Effective mass along ∇z from the ground state's density, in a hexagonal lattice with space group P6₃mc

In the infinite continuum, H = −∇² + (∇²√ρ)/√ρ has ground state √ρ, where

ρ = 1 − 0.1 C₁ + 0.2 C₂ − 0.3 C₃
C₁ = cos x + cos y + cos(x − y)
C₂ = [sin x − sin y − sin(x − y)] sin z
C₃ = sin 2z

The coordinates are the phases of the reciprocal basis vectors, in which ∇² = ∂x² + ∂x∂y + ∂y² + 0.5∂z². For small k along ∇z the lowest band is φ|k|². Bound φ = m/m*, which is also a mean-field condensate's superfluid fraction at this density.

Bounds are rounded outwards (lower ones down, upper ones up). Percentages come from the printed numbers.

For periodic u, the state √ρ exp(iκ(z + u)) has energy κ²J, where J = ⟨ρ|∇(z + u)|²⟩ is a mean over the cell. The best u is exact to order κ², so φ = min J/0.5. Subdividing the cell proves 0.39 ≤ ρ ≤ 1.87, so φ ≥ 0.39. By Cauchy–Schwarz, any conserved current also gives a lower bound. A uniform one gives φ ≥ 1/⟨1/ρ⟩ ≥ 0.90, and straight streamlines (Leggett) the mean of each line's harmonic mean, φ ≥ 0.91. At fixed z, ρ averages to 1 − 0.3 sin 2z, so the best u(z) gives the harmonic mean of that, φ ≤ 0.954.

Any u has a residual r = ∇·ρ∇(z + u), and correcting it would lower J by exactly ⟨r (−∇·ρ∇)⁻¹ r⟩. Replacing ρ there by its extremes puts the minimum between J − R/0.39 and J − R/1.87, where R = ⟨r (−∇²)⁻¹ r⟩. These eleven waves are needed, with −∇²f = tf:

wave | t | mean square
f₁ = [sin x − sin y − sin(x − y)] cos z | 1.5 | 3/4
f₂ = cos 2z | 2 | 1/2
f₃ = [sin x − sin y − sin(x − y)] sin z | 1.5 | 3/4
f₄ = sin 2z | 2 | 1/2
f₅ = [cos x + cos y + cos(x − y)] cos 2z | 3 | 3/4
f₆ = [cos x + cos y + cos(x − y)] sin 2z | 3 | 3/4
f₇ = [sin 2x − sin 2y − sin(2x − 2y)] cos z | 4.5 | 3/4
f₈ = [cos(2x − y) + cos(x − 2y) + cos(x + y)] sin 2z | 5 | 3/4
f₉ = [sin x − sin y − sin(x − y)] sin 3z | 5.5 | 3/4
f₁₀ = [cos 2x + cos 2y + cos(2x − 2y)] sin 2z | 6 | 3/4
f₁₁ = sin 4z | 8 | 1/2

∇z·∇C₁ = 0, ∇z·∇C₂ = 0.5 f₁ and ∇z·∇C₃ = f₂. So u = 0 has r = 0.1 f₁ − 0.3 f₂ and R = 0.1²×(3/4)/1.5 + 0.3²×(1/2)/2 ≈ 0.02750, giving 0.858 ≤ φ ≤ 0.971, which gains nothing from below. Next vary u in f₁ and f₂.

−∇·(C₁∇f₁) = −f₁ + (5/4) f₇
−∇·(C₂∇f₁) = (3/4) f₄ − (3/4) f₆ + (5/4) f₈ − (3/4) f₁₀
−∇·(C₃∇f₁) = (1/4) f₃ + (5/4) f₉
−∇·(C₁∇f₂) = 2 f₅
−∇·(C₂∇f₂) = −(1/2) f₃ + (3/2) f₉
−∇·(C₃∇f₂) = 2 f₁₁

With coefficients c₁ and c₂, J = 0.5 − 0.15 c₁ + 0.3 c₂ + 1.2 c₁² + c₂². Near its minimum, u = 0.06 f₁ − 0.15 f₂ has J ≈ 0.47282 and
r = 0.004 f₁ − 0.0105 f₃ − 0.009 f₄ − 0.03 f₅ + 0.009 f₆ + 0.0075 f₇ − 0.015 f₈ + 0.0675 f₉ + 0.009 f₁₀ − 0.09 f₁₁.
Then R ≈ 0.00151 (its largest parts being 41% from f₉, 34% from f₁₁ and 15% from f₅), so 0.9378 ≤ φ ≤ 0.9441. The best u has the symmetry of ∇z·∇ρ, and all such waves up to a cutoff give:

symmetrized waves in u | J/0.5 ≤ | φ ≥ | φ ≤ | width/(1 − φ) | time
5 with t ≤ 2 | 0.9455 | 0.9380 | 0.9440 | 10% | 0.8 ms
13 with t ≤ 5 | 0.9449 | 0.9390 | 0.9437 | 8.2% | 0.9 ms
31 with t ≤ 9.5 | 0.94253 | 0.94220 | 0.94246 | 0.45% | 1 ms
73 with t ≤ 19.5 | 0.942391 | 0.942372 | 0.942388 | 0.028% | 1 ms
162 with t ≤ 35.5 | 0.94238308 | 0.94238238 | 0.94238294 | 0.00097% | 3 ms

So 1.06113975 ≤ m*/m ≤ 1.06114039. Second order in ρ − 1 gives 1 − 0.02750/0.5, which is provably too high, by about 4.5% of 1 − φ. Along ∇x, φ lies in [0.9824, 0.9825], so that direction is lighter.

Changing the modulation gives:

ρ | second order | certified φ
1 − 0.05 C₁ + 0.1 C₂ − 0.15 C₃ | 0.9863 | [0.9861, 0.9862]
1 + 0.05 C₁ − 0.1 C₂ + 0.15 C₃ | 0.9863 | [0.9859, 0.9860]
1 + 0.2 C₂ − 0.3 C₃ | 0.9450 | [0.9418, 0.9419]
1 − 0.1 C₁ − 0.3 C₃ | 0.9550 | [0.9533, 0.9534]
1 − 0.1 C₁ + 0.2 C₂ | 0.9900 | [0.9904, 0.9905]